N-representability conditions beyond T1 and T2: 5 electrons in 5 orbitals of the radical [CH]=C=C with its C1–H4 bond stretched to 2.75 Å

The radical C₃H₃ (SMILES [CH]=C=C, with its heavy atoms numbered from the left), with its C1–H4 bond stretched from 1.05 to 2.75 Å. Bond lengths in Å: C1–C2 1.22. We keep 5 electrons in 5 localized ROHF/cc-pVDZ orbitals of the doublet, and freeze the other 16. Filled in the mean field: 1 = σ(C1–H4), 2 = π(C1–C2). Half filled: 3 = p(C1) − p(C3). Empty: 4 = π*(C1–C2), 5 = σ*(C1–H4).

H = Σ h_pq E_pq + ½ Σ (pq|rs)(E_pq E_rs − δ_qr E_ps), where E_pq = a_p†a_q + b_p†b_q, and a and b annihilate up and down electrons. Our bounds are for this finite model, defined by these rounded integrals, with h_pq = h_qp, (pq|rs) = (qp|rs) = (rs|pq) and all others zero. All energies are in millihartree.
h11 = −1573, h22 = −1696, h33 = −1275, h44 = −1287, h55 = −1382, h15 = −305, h23 = −105, h24 = −28, h34 = −170
(11|11) = 427, (11|22) = 275, (11|33) = 187, (11|44) = 301, (11|55) = 421, (22|22) = 446, (22|33) = 320, (22|44) = 456, (22|55) = 242, (33|33) = 443, (33|44) = 336, (33|55) = 168, (44|44) = 490, (44|55) = 264, (55|55) = 480
(12|12) = 13, (13|13) = 8, (14|14) = 25, (15|15) = 183, (23|23) = 69, (24|24) = 109, (25|25) = 7, (34|34) = 66, (35|35) = 4, (45|45) = 15
(11|15) = 55, (11|23) = 69, (11|24) = 61, (11|34) = 71, (22|15) = 102, (22|23) = 42, (22|24) = −41, (22|34) = 36, (33|15) = 57, (33|23) = −65, (33|24) = −6, (33|34) = −66, (44|15) = 120, (44|23) = 41, (44|24) = −38, (44|34) = 39, (55|15) = −37, (55|23) = 57, (55|24) = 48, (55|34) = 58
(12|13) = 10, (12|14) = 16, (12|25) = 9, (12|35) = 7, (12|45) = 13, (13|14) = 13, (13|25) = 7, (13|35) = 5, (13|45) = 10, (14|25) = 11, (14|35) = 9, (14|45) = 19, (15|23) = 36, (15|24) = 34, (15|34) = 38, (23|24) = 31, (23|34) = 61, (24|34) = 30, (25|35) = 5, (25|45) = 9, (35|45) = 7

We want a narrow window on the energy E of the lowest doublet. What should we reach for if even the three-index conditions T1 and T2 aren't enough? The variational 2-RDM (two-electron reduced density matrix) lower bound, or bootstrap, is a semidefinite program. Its unknowns are the one- and two-body moments (expectation values), and it minimizes ⟨H⟩ under conditions that the true state meets. The moments that it finds, the minimizer, need not be those of any state. They can be taken real, and averaged over spin rotations and the changes of orbitals' signs that leave H unchanged. For an open shell, averaging over rotations makes the program smaller but the bound weaker. We start with the sum rules ⟨N⟩ = 5, ⟨E_pq N⟩ = 5⟨E_pq⟩ and ⟨S²⟩ = ¾, and with ⟨O†O⟩ ≥ 0 for every O that removes two electrons (the P condition), adds two (Q) or moves one (G). Once we have added the three-index conditions, we set a target for the gap. At each step we try several further conditions, and keep the cheapest that meets the target, or else the cheapest that gains at least three quarters as much as the best.

For orbital 1, say, n1 = E11, m1 = 2 − n1, q1 = n1 − 1, S1 is its spin, and z1, s1 and d1 project on zero, single and double occupation. A configuration lists the number of electrons in each orbital. The upper bound comes from a trial state, here the lowest doublet eigenvector, at −5068.172. Its main configurations, with their weights rounded down, are 22100 63.5%, 02102 18.6%, 12101 9.8%, 21110 2.5%, 11111 1.2%, 20120 0.97%. Numbers are computed in floating point unless they are called proved. Proved bounds are rounded outwards. Unproved energies and gains can be off by 1 in their last digit, as we round them so that they add up. Working uses the printed numbers, an expectation value given without working uses the unrounded moments, and a 0 may be a small number rounded.

P, Q and G give −5089.707, which leaves a gap of 21.535. We show a few of the moments, rounded, in units of 10⁻³. We mostly pick ones that differ a lot from the trial state's, or that a test below depends on.
moment | meaning | trial state | minimizer
d5 | σ*(C1–H4) doubly occupied | 201 | 148
m1 | holes in σ(C1–H4) | 521 | 382
q3 | excess electrons in orbital 3 | −1 | −199
s3 | orbital 3 singly occupied | 981 | 784
m2n4 | holes in π(C1–C2) times electrons in π*(C1–C2) | 107 | 149
S2·S3 | spin correlation of π(C1–C2) and orbital 3 | −24 | −113
E32 | an electron from π(C1–C2) to orbital 3 | −112 | −301
Against the trial state, the minimizer changes the terms of H that move no electrons by +30.05. Among the others, it saves most on moving an electron from π(C1–C2) to orbital 3 (−51.62).

Erdahl's T1 condition is ⟨O†O + OO†⟩ ≥ 0 for any sum O of products of three annihilators. The three-body terms cancel. T2 is like T1, but for products of a creator followed by two annihilators. The negative eigenvalues of the whole T1 matrix, over spin orbitals, add up to −655 in those units, with most weight on products of the orbitals 234 (21%), 155 (15%), 133 (10%) and 145 (8%). Those of T2 add up to −1680, led by 1†15 (7%), 1†13 (6%), 2†23 (6%) and 4†45 (5%).

To find the numbered tests, we scan thousands of simple inequalities at the minimizer, and pick a few that it breaks, favouring short ones with a large estimated gain. For contrast, we sometimes add one that it meets.

(1) X = n5 − m1, the electrons in σ(C1–H4) and σ*(C1–H4) less 2, takes integer values, so X² ≥ X.
⟨X⟩ = ⟨n5 − m1⟩ = 709 − 382 = 327
⟨X²⟩ = ⟨m1 + n5 + 2 z1 + 2 d5 − 2 m1n5⟩ = 382 + 709 + 2(174) + 2(148) − 2(754) = 227
⟨½X(X − 1)⟩ = ½(227) − ½(327) = −50, which is impossible. The trial state gives 0.2.

(2) An odd number of electrons in π(C1–C2), orbital 3 and π*(C1–C2) leaves a net spin. With Y = m2 − q3 − n4 and T = S2 + S3 + S4, Y + 2Tz is odd, so its square is at least 1, and averaging over rotations gives 3Y² + 4T² ≥ 3.
⟨Y²⟩ = ⟨1 + m2 + n4 + 2 z2 − s3 + 2 d4 − 2 m2q3 − 2 m2n4 + 2 q3n4⟩ = 1000 + 212 + 83 + 2(30) − 784 + 2(29) − 2(39) − 2(149) + 2(−12) = 229
⟨T²⟩ = ⟨¾ s2 + ¾ s3 + ¾ s4 + 2 S2·S3 + 2 S2·S4 + 2 S3·S4⟩ = ¾(152) + ¾(784) + ¾(25) + 2(−113) + 2(−2) + 2(−25) ≈ 441
⟨3Y² + 4T² − 3⟩ = 3(229) + 4(441) − 3000 = −549, which is impossible. The trial state gives 37.

T2′ extends T2 by letting each of its two squares add its own single annihilators, on any of the same orbitals, to O.
Adding all of T1, which costs 875, leaves 5.093. Adding all of T2′ as well, which costs 10455, leaves 0.828.

Step 1. Together they give −5069.000, which leaves a gap of 0.828. We set a target of 0.07. The unit is now 10⁻⁴.
moment | meaning | trial state | minimizer
q3 | excess electrons in orbital 3 | −14 | −711
s3 | orbital 3 singly occupied | 9807 | 9089
S2·S3 | spin correlation of π(C1–C2) and orbital 3 | −237 | −589
E32 | an electron from π(C1–C2) to orbital 3 | −1120 | −1822
E51 | an electron from σ(C1–H4) to σ*(C1–H4) | −823 | −208
Against the trial state, the minimizer changes the terms of H that move no electrons by +15.47. Among the others, it saves most on moving an electron from π(C1–C2) to orbital 3 (−19.75), then an electron from σ(C1–H4) to σ*(C1–H4) (−8.76).

(3) Let T = S2 + S3 + S4 + S5, the spin of π(C1–C2), orbital 3, π*(C1–C2) and σ*(C1–H4), and R = S − T. They must couple to spin ½, so T·S = ½(S² + T² − R²) is 0 if T² = 0, and otherwise has these ranges: T² = ¾, −¼ to ¾; T² = 2, −½ to 1; T² = 15/4, −¾ to 5/4; T² = 6, −1 to 3/2. So T² − T·S ≥ 0.
⟨T·R⟩ = ⟨S1·S2 + S1·S3 + S1·S4 + S1·S5⟩ = −90 + 65 + (−19) + 25 = −19
With T·S = T² + T·R, ⟨T² − T·S⟩ = ⟨−T·R⟩ = 19, so it holds. The trial state gives 50.

We can ask that a few orbitals have a positive reduced density matrix, with only the electron numbers and spins that the other orbitals can complete. Its higher moments are new unknowns, shared with any other condition on those orbitals. Three-positivity is ⟨O†O⟩ ≥ 0 for every O with terms of degree one and three, with the three-body moments as new unknowns.
A condition's cost is its number of Lagrange multipliers: one for an equation or inequality, and r(r + 1)/2 for each spin block with r rows, which makes 1000 for P, Q and G. Its least eigenvalue is that of its matrix at the current minimizer, in the moments' units, with a row for each distinct product of operators. Its gain is the rise in the bound when we add it and solve again. A density matrix has a row for each allowed state. Higher moments are chosen to make the least eigenvalue as large as possible, even where kept conditions share them.
To search for good orbitals for a type and size of condition, we find its least eigenvalue on up to 20 sets, and try those where it is lowest. Other candidates may just take the orbitals of a numbered test.
condition | cost | least eigenvalue | gain
density matrix of {1,3,5} | 103 | −0.49 | 0.010
density matrix of {1,2,3,5} | 750 | −0.82 | 0.138
density matrix of {1,2,4,5} | 750 | −0.20 | 0.018
density matrix of {1,3,4,5} | 750 | −0.72 | 0.179
density matrices of all triples | 1030 | −0.52 | 0.063
three-positivity on {1,3,4,5} | 5732 | −5.4 | 0.018
We keep the density matrix of {1,3,4,5}, and the gap falls to 0.649.

Step 2.
moment | meaning | trial state | minimizer
q3 | excess electrons in orbital 3 | −14 | −573
s3 | orbital 3 singly occupied | 9807 | 9229
S2·S3 | spin correlation of π(C1–C2) and orbital 3 | −237 | −527
E32 | an electron from π(C1–C2) to orbital 3 | −1120 | −1665
E51 | an electron from σ(C1–H4) to σ*(C1–H4) | −823 | −332

The Brillouin conditions are ⟨[H, E_pq]⟩ = 0, which holds in any eigenstate.
condition | cost | least eigenvalue | gain
Brillouin conditions | 10 | – | 0.000
density matrix of {2,3,4} | 103 | −0.27 | 0.075
density matrix of {1,2,3,4} | 750 | −0.15 | 0.177
density matrix of {1,2,3,5} | 750 | −0.67 | 0.251
density matrix of {2,3,4,5} | 750 | −0.15 | 0.138
three-positivity on {1,2,3,4} | 5732 | −1.2 | 0.060
The last addition has raised the gain of the density matrix of {1,2,3,5} from 0.138 to 0.251. We keep the density matrix of {1,2,3,5}, and the gap falls to 0.398.

Step 3.
moment | meaning | trial state | minimizer
q3 | excess electrons in orbital 3 | −14 | −528
s3 | orbital 3 singly occupied | 9807 | 9279
S2·S3 | spin correlation of π(C1–C2) and orbital 3 | −237 | −503
E32 | an electron from π(C1–C2) to orbital 3 | −1120 | −1614
E51 | an electron from σ(C1–H4) to σ*(C1–H4) | −823 | −372

condition | cost | least eigenvalue | gain
density matrix of {2,3,4} | 103 | −0.16 | 0.044
density matrix of {1,2,3,4} | 750 | −0.09 | 0.139
density matrix of {1,2,4,5} | 750 | −0.06 | 0.068
density matrix of {2,3,4,5} | 750 | −0.11 | 0.128
three-positivity on {1,2,3,4} | 5732 | −1.0 | 0.031
We keep the density matrix of {1,2,3,4}, and the gap falls to 0.259.

Step 4.
moment | meaning | trial state | minimizer
q3 | excess electrons in orbital 3 | −14 | −250
s3 | orbital 3 singly occupied | 9807 | 9562
q3n5 | excess electrons in orbital 3 times electrons in σ*(C1–H4) | −10 | −299
E32 | an electron from π(C1–C2) to orbital 3 | −1120 | −1355
E51 | an electron from σ(C1–H4) to σ*(C1–H4) | −823 | −615
Against the trial state, the minimizer changes the terms of H that move no electrons by +5.531. Among the others, it saves most on moving an electron from π(C1–C2) to orbital 3 (−6.921), then an electron from σ(C1–H4) to σ*(C1–H4) (−3.007).

condition | cost | least eigenvalue | gain
density matrix of {2,4,5} | 103 | 0.44 | 0.000
density matrix of {1,2,4,5} | 750 | −0.07 | 0.259
density matrix of {2,3,4,5} | 750 | 0.02 | 0.033
three-positivity on {1,2,4,5} | 5732 | 0.42 | 0.013
The last addition has raised the gain of the density matrix of {1,2,4,5} from 0.068 to 0.259. We keep the density matrix of {1,2,4,5}, and the gap falls to 0.000.

These four additions cost 3000, and meet the target. Leaving out each addition in turn would lose 0.425, 0.341, 0.330 and 0.259. With our additions but without T2′, the gap would be 0.000. For the member of the multiplet with Sz = S, which S₊ annihilates, instead of the average over rotations, P, Q, G, T1 and T2′ alone would leave 0.251.

For the conditions that we kept, the Lagrange multipliers write H as a constant plus terms with nonnegative expectation values (a sum-of-squares certificate, too long to print). Rounding them and the trial state, checking in exact arithmetic and rounding the result outwards proves −5068.172 ≤ E ≤ −5068.171.